Bounds on the magnetization curve of the mixed-spin (1/2, 1) Heisenberg antiferromagnet on a bond-depleted square lattice, J = (1, 3/4, 1/2, 1/4)

Spins 1/2 (A sites) and 1 (B sites) sit on an infinite square lattice with 1/4 of its bonds removed. Its 2D cell has four sites (A1, A2, B1, B2), and A1(1,0) is A1 shifted by (1,0) cells. Each cell's six bonds form four symmetry classes:
class 1, J₁ = 1: A1–A1(1,0), A2–A2(1,0) (making chains)
class 2, J₂ = 3/4: A1–B2, A2–B1 (making dimers)
class 3, J₃ = 1/2: A1–A2 (making dimers)
class 4, J₄ = 1/4: B1–B2(0,1) (making dimers)
H = Σ J Sᵢ·Sⱼ − h Σ Sᶻᵢ counts each bond once, with ħ = 1. Bound the ground-state energy per site e at every h ≥ 0, and the field h* at which all spins become polarized.

Decimal bounds and ranges are rounded outwards (lower ends down, upper ends up). Gaps and the trial energy's size come from the rounded bounds.

Let c₁, c₂, c₃, c₄ be the mean of ⟨S·S⟩ over each class, and m that of ⟨Sᶻ⟩, which by site letter is m = (1/2)m(A) + (1/2)m(B). Then e = (1/2)c₁ + (3/8)c₂ + (1/8)c₃ + (1/16)c₄ − hm. A piece with total spin T has Tᶻ ≤ T, so any rising line under its levels, plotted against T, is an operator inequality in Tᶻ. Averaged over the piece's symmetry copies, it holds for these means in any state. S₁, S₂, … are a piece's spins as listed, and a sum of spins shares its letter with its quantum number.

The bond A1–A1(1,0) has levels −3/4, 1/4 at T = 0, 1, so c₁ ≥ max[−3/4, 2m(A) − 3/4].
The bond A1–B2 has levels −1, 1/2 at T = 1/2, 3/2, so c₂ ≥ max[−1, (3/2)m(A) + (3/2)m(B) − 7/4].
The bond A1–A2 likewise gives c₃ ≥ max[−3/4, 2m(A) − 3/4].
The bond B1–B2(0,1) has levels −2, −1, 1 at T = 0, 1, 2, so c₄ ≥ max[−2, 2m(B) − 2, 4m(B) − 3].
(a) On the four-arm star {A1, A2, A1(1,0), A1(−1,0), B2}, K = S₂+S₃+S₄+S₅ and T = S₁+K give S₁·K = (1/2)T(T+1) − (1/2)K(K+1) − 3/8. Its lowest level for each T is −3/4, −5/4, −7/4, 5/4 at T = 0, 1, 2, 3, and Tᶻ averages to 4m(A) + m(B). So
  2c₁ + c₂ + c₃ ≥ max[−7/4, 12m(A) + 3m(B) − 31/4].
(b) On the three-arm star {A1, A1(1,0), A1(−1,0), B2}, K = S₂+S₃+S₄ and T = S₁+K give S₁·K = (1/2)T(T+1) − (1/2)K(K+1) − 3/8. Its lowest level for each T is −1, −3/2, 1 at T = 1/2, 3/2, 5/2, and Tᶻ averages to 3m(A) + m(B). So
  2c₁ + c₂ ≥ max[−3/2, (15/2)m(A) + (5/2)m(B) − 21/4].
(c) On the three-arm star {A1, A2, A1(1,0), A1(−1,0)}, K = S₂+S₃+S₄ and T = S₁+K give S₁·K = (1/2)T(T+1) − (1/2)K(K+1) − 3/8. Its lowest level for each T is −3/4, −5/4, 3/4 at T = 0, 1, 2, and Tᶻ averages to 4m(A). So
  2c₁ + c₃ ≥ max[−5/4, 8m(A) − 13/4].
(d) On the two-arm star {B1, A2, B2(0,1)}, K = S₂+S₃ and T = S₁+K give S₁·K = (1/2)T(T+1) − (1/2)K(K+1) − 1. Its lowest level for each T is −5/2, −1, 3/2 at T = 1/2, 3/2, 5/2, and Tᶻ averages to m(A) + 2m(B). So
  c₂ + c₄ ≥ max[−5/2, (3/2)m(A) + 3m(B) − 13/4, (5/2)m(A) + 5m(B) − 19/4].

Minimizing e under these, with c₁ ≤ 1/4, c₂ ≤ 1/2, c₃ ≤ 1/4, c₄ ≤ 1, |m(A)| ≤ 1/2 and |m(B)| ≤ 1, gives a broken line:
h | optimal c₁, c₂, c₃, c₄ | optimal m(A), m(B) | e ≥
0 to 3/8 | −1/4, −1, −1/4, −3/2 | 1/4, 1/8 | −5/8 − (3/16)h
3/8 to 81/128 | −1/4, −1, −1/4, −9/8 | 1/4, 1/4 | −77/128 − (1/4)h
81/128 to 17/16 | −97/220, −34/55, −1/4, −3/5 | 17/110, 3/5 | −917/1760 − (83/220)h
17/16 to 23/16 | −1/2, −1/2, −1/4, −1/6 | 1/8, 17/24 | −23/48 − (5/12)h
23/16 to 17/8 | −29/44, −2/11, 3/44, 1 | 1/22, 1 | −115/352 − (23/44)h
17/8 to 29/8 | −5/12, 0, −5/12, 1 | 1/6, 1 | −19/96 − (7/12)h
above 29/8 | 1/4, 1/2, 1/4, 1 | 1/2, 1 | 13/32 − (3/4)h
As e is concave in h, and its slope is at least −3/4, only the corners need proof, each by a positive combination of the inequalities. For example:
  h = 0: e = (1/16)c₂ + (1/8)(2c₁ + c₂ + c₃) + (1/8)(2c₁ + c₂) + (1/16)(c₂ + c₄) ≥ −1/16 − 7/32 − 3/16 − 5/32 = −5/8
  h = 17/16: e = (1/8)(c₁ − 2m(A)) + (3/32)(2c₂ − 3m(A) − 3m(B)) + (1/16)(c₄ − 4m(B)) + (1/8)(2c₁ + c₂ + c₃) + (1/16)(2c₁ + c₂) ≥ −3/32 − 21/64 − 3/16 − 7/32 − 3/32 = −59/64
  h = 29/8: e = (−m(B)) + (1/2)(c₁ − 2m(A)) + (3/16)(2c₂ − 3m(A) − 3m(B)) + (1/8)(c₃ − 2m(A)) + (1/16)(c₄ − 4m(B)) ≥ −1 − 3/8 − 21/32 − 3/32 − 3/16 = −37/16

Trial states give upper bounds. In the cone state the spins have azimuth 0° at A1, 180° at A2, 0° at B1, 180° at B2, advancing by 180° and 0° per cell along the axes, and one polar angle θ. So e ≤ −(13/32) sin²θ + (13/32) cos²θ − (3/4)h cos θ, which is least at cos θ = (6/13)h, up to 1.
State 1 has all spins up: c₁ = 1/4, c₂ = 1/2, c₃ = 1/4, c₄ = 1 and m = 3/4, so e ≤ 13/32 − (3/4)h.

The pieces are added one at a time below. Gaps are relative to 0.406, the size of the trial energy at h = 0. The last column is what the inequalities allow once e is at most the trial energy, before that is rounded.
h | e ≥ from bonds | with (a) | with (b) | with (c) | with (d) | e ≤ | gap | m over its saturated value
0 | −0.969 | −0.719 | −0.657 | −0.657 | −0.625 | −0.406 (cone) | 54% | ≤ 0.63
1 | −1.157 | −0.935 | −0.901 | −0.901 | −0.899 | −0.579 (cone) | 79% | ≤ 0.89
2 | −1.500 | −1.419 | −1.419 | −1.373 | −1.373 | −1.098 (cone) | 68% | 0.33 to 1.00
3 | −2.000 | −1.969 | −1.969 | −1.948 | −1.948 | −1.843 (state 1) | 26% | 0.65 to 1.00

Above h = 29/8 the lower bound equals the polarized state's energy, so h* ≤ 29/8. The cone is lower than that state up to h = 13/6. Small tilts εu, with u = −6, 6, −1, 1 on A1, A2, B1, B2 and reversed with each step along the first axis, do better. As Σ(uᵢ − uⱼ)² is 288, 98, 144 and 4 by class, they change a cell's energy by ε²/2 times hΣSᵢuᵢ² − ΣJSᵢSⱼ(uᵢ − uⱼ)² = 38h − 511/4, which is negative for h < 511/152. So 3.361 ≤ h* ≤ 3.625.